The hyperfine ground state of an organic radical with 13 nuclei

A spin 1/2, S₁, has H = Σ A S₁·I (model values, MHz) with 1 × ¹⁴N (I = 1, A = 24), 3 × ¹H (I = 1/2, A = 12), 3 × ¹H (I = 1/2, A = 10) and 6 × ¹H (I = 1/2, A = −5). Bound the lowest energy E₀.

Bounds are rounded outwards (lower ones down, upper ones up), term by term in the sums for δ. Errors come from the printed bounds.

E₀ is at least the sum of the minima of H's parts, and for spins a ≤ b a dot product lies between −a(b+1) and ab. Nucleus by nucleus, E₀ ≥ −24×(1/2)×(1 + 1) − 3×12×(1/2)×(1/2 + 1) − 3×10×(1/2)×(1/2 + 1) − 6×5×(1/2)×(1/2) = −81.

Call the groups' total spins S₂ to S₅. A star of bonds has no sign problem, so by Perron–Frobenius the ground state has each at its largest size, K = 1 for S₂, 3×1/2 = 3/2 for S₃, 3×1/2 = 3/2 for S₄ and 6×1/2 = 3 for S₅. Lieb–Mattis gives its total spin, S = |1 + 3/2 + 3/2 − 3 − 1/2| = 1/2. The collinear state gives E₀ ≤ −(1/2)×(24×1 + 12×3/2 + 10×3/2 + 5×3) = −36, and group by group E₀ ≥ −24×(1/2)×(1 + 1) − 12×(1/2)×(3/2 + 1) − 10×(1/2)×(3/2 + 1) − 5×(1/2)×3 = −59.

Slice the couplings into nested layers, each with one coupling to a sum of spins S(…):
  12 S₁·S₂ ≥ −12×(1/2)×(1 + 1) = −12
  2 S₁·S(2,3) ≥ −2×(1/2)×(5/2 + 1) = −3.5
  10 S₁·S(2,3,4) ≥ −10×(1/2)×(4 + 1) = −25
  −5 S₁·S₅ ≥ −5×(1/2)×3 = −7.5
So E₀ ≥ −48.

The negative couplings give at least −7.5, and the positive ones can be treated better. For spin 1/2 and A > 0 the ground state has every group up and the central spin down, mixed with single flip-flops. Its energy is −ΣAK/2 − δ, where the secular equation reads δ = Σ A²K/(2ΣAK + 2δ − A). Here 2ΣAK = 114 and A²K = 24²×1 = 576, 12²×3/2 = 216, 10²×3/2 = 150. The right side falls with δ, so upper and lower bounds alternate, starting from half the largest A:
  δ ≤ 12 gives δ ≥ 576/114 + 216/126 + 150/128 ≥ 5.052 + 1.714 + 1.171 = 7.937
  δ ≥ 7.937 gives δ ≤ 576/105.874 + 216/117.874 + 150/119.874 ≤ 5.441 + 1.833 + 1.252 = 8.526
  δ ≤ 8.526 gives δ ≥ 576/107.052 + 216/119.052 + 150/121.052 ≥ 5.3805 + 1.8143 + 1.2391 = 8.4339
  δ ≥ 8.4339 gives δ ≤ 576/106.8678 + 216/118.8678 + 150/120.8678 ≤ 5.3899 + 1.8172 + 1.2411 = 8.4482
So E₀ ≥ −7.5 − (114/4 + 8.4482) = −44.4482.

From above, couple spins of sizes a and b to c (a ⊗ b → c), step by step. In a coupled state Sᵢ acts as gᵢS(X) (projection theorem), with g = 1 at first. Joining X to Y adds the energy G times the product S(X)·S(Y), where G = Σ A gᵢgⱼ over the bonds between them:
  Align S(1,5) to 7/2: g = 1/7 for spin 1/2 and 6/7 for spin 3, inner bonds −5×1.5 = −7.5.
  Align S(3,4) to 3: g = 1/2.
  S(1,5) with S₂, 7/2 ⊗ 1 → 5/2: product (8.75 − 15.75 − 2)/2 = −4.5, G = 24×(1/7) = 24/7, energy −108/7; g scales by (15.75 − 4.5)/8.75 = 9/7 and −2/7.
  S(1,2,5) with S(3,4), 5/2 ⊗ 3 → 1/2: product (0.75 − 8.75 − 12)/2 = −10, G = 12×(9/49)×(1/2) + 10×(9/49)×(1/2) = 99/49, energy −990/49.
So E₀ ≤ −7.5 − 108/7 − 990/49 = −4227/98, with S = 1/2.

Diagonalizing 90 states certifies −44.146 ≤ E₀ ≤ −44.145 MHz. Measured from the upper end, and relative to the 8.145 that it gains below the collinear state, the errors are 452% for nuclei, 182% for groups, 47% for layers, 3.7% for δ and 12% for the coupled state. At total Sᶻ = 1/2, ⟨Sᶻ⟩ ≈ −0.159 for S₁, 0.375 for S₂, 0.631 for S₃, 0.652 for S₄ and −0.998 for S₅, which add up to it apart from rounding.